Saturation field of competing exchange on the frustrated bilayer square-octagon lattice, J = (−1, 0.5, 1, 0.6, 1)

Spins 1/2 sit on the infinite frustrated bilayer square-octagon lattice. Its 2D cell has eight sites (A1 to A8), and A5(0,−1) is A5 shifted by (0,−1) cells. Each cell's 28 bonds form five symmetry classes:
class 1, J₁ = −1: A1–A2, A1–A8, A2–A5, A3–A4, A3–A7, A4–A6, A5–A8, A6–A7 (in a layer, making squares)
class 2, J₂ = 0.5: A1–A5(0,−1), A2–A8(−1,0), A3–A6(−1,0), A4–A7(0,1) (in a layer, making dimers)
class 3, J₃ = 1: A1–A7, A2–A3, A4–A5, A6–A8 (rungs, making dimers)
class 4, J₄ = 0.6: A1–A3, A1–A6, A2–A4, A2–A7, A3–A5, A4–A8, A5–A6, A7–A8 (diagonals between the layers, making squares)
class 5, J₅ = 1: A1–A4(0,−1), A2–A6(−1,0), A3–A8(−1,0), A5–A7(0,1) (diagonals between the layers, making dimers)
H = Σ J Sᵢ·Sⱼ − h Σ Sᶻᵢ counts each bond once, with ħ = 1. Bound h*, the least h at which the fully polarized state is a ground state.

Bounds are rounded outwards (lower ones down, upper ones up), and a tiny safety margin can shift even round values. Gaps come from the printed bounds.

Let p₁, p₂, p₃, p₄, p₅ average the singlet projector Π = 1/4 − S·S by class, and n average ν = 1/2 − Sᶻ. A cell's energy exceeds the polarized state's by 8p₁ − 2p₂ − 4p₃ − 4.8 p₄ − 4p₅ + 8hn. Since 0 ≤ Πᵢⱼ ≤ νᵢ + νⱼ, and the antiferromagnetic couplings sum to 3.7 at A1, h* ≤ 3.7.

Give a magnon, or one flipped spin, the amplitudes u = 1, 1, −1, −1, 1, −1, −1, 1 on A1, A2, A3, A4, A5, A6, A7, A8 in every cell. A bond's Π is then (Δu)²/2, and by class Σ(Δu)² is 0, 0, 4 × 2² = 16, 8 × 2² = 32 and 4 × 2² = 16. So h* ≥ (16 + 0.6 × 32 + 16)/(2 × 8) = 16/5 = 3.2.

A search for compact bound states of two, three or four magnons found none that beats one magnon.

Spread the coefficients of 8p₁ − 2p₂ − 4p₃ − 4.8 p₄ − 4p₅ + 8hn over a cluster to make an operator W, perhaps with added terms whose weights cancel over equivalent places. If W ≥ 0, then summing its symmetry copies shows that no state lies below the polarized one, so h* ≤ h. Here is one of 12 clusters tried with tuned weights, the best trade-off of bound and simplicity in its size range:
I, a class-3 bond with four of its six neighbours: A1, A7, A4(0,−1), A5(0,−1), A2, A6
The table has the best h at which a search by Newton's method certified each, to 0.001, with the number of free weights in brackets.
cluster | sites | equal weights | tuned weights | added pair terms | added three-site terms | gap relative to 3.200 | seconds
I | 6 | 3.561 | 3.201 (3) | 3.201 (5) | 3.201 (9) | 0.031% | 0.5

At h = 3.21, number the sites of I from 1 to 6 and share out these weights evenly:
Π, class 1, total 8: 8 over 1–5, 2–6
Π, class 2, total −2: −2 over 1–4, 2–3
Π, class 3, total −4: −1 over 1–2; −3 over 3–4
Π, class 4, total −4.8: −4.8 over 1–6, 2–5
Π, class 5, total −4: −4 over 1–3, 2–4
ν, total 25.68: 10.9 over 1, 2; 9.98 over 3, 4; 4.8 over 5, 6
With 1 to 6 flipped spins, W's lowest levels are 0.013, 1.0, 3.2, 8.5, 16, 26. Interval Cholesky factorization proves W ≥ 0.012 outside the polarized state, where it vanishes, so h* ≤ 3.21. The table's 3.201 comes from a separate certificate at that h, with the weights tuned to seven decimals.

The best upper bound is the table's entry for I with tuned weights, whose certificate isn't printed. So 3.200 ≤ h* ≤ 3.201. The two sides are only 0.001 apart.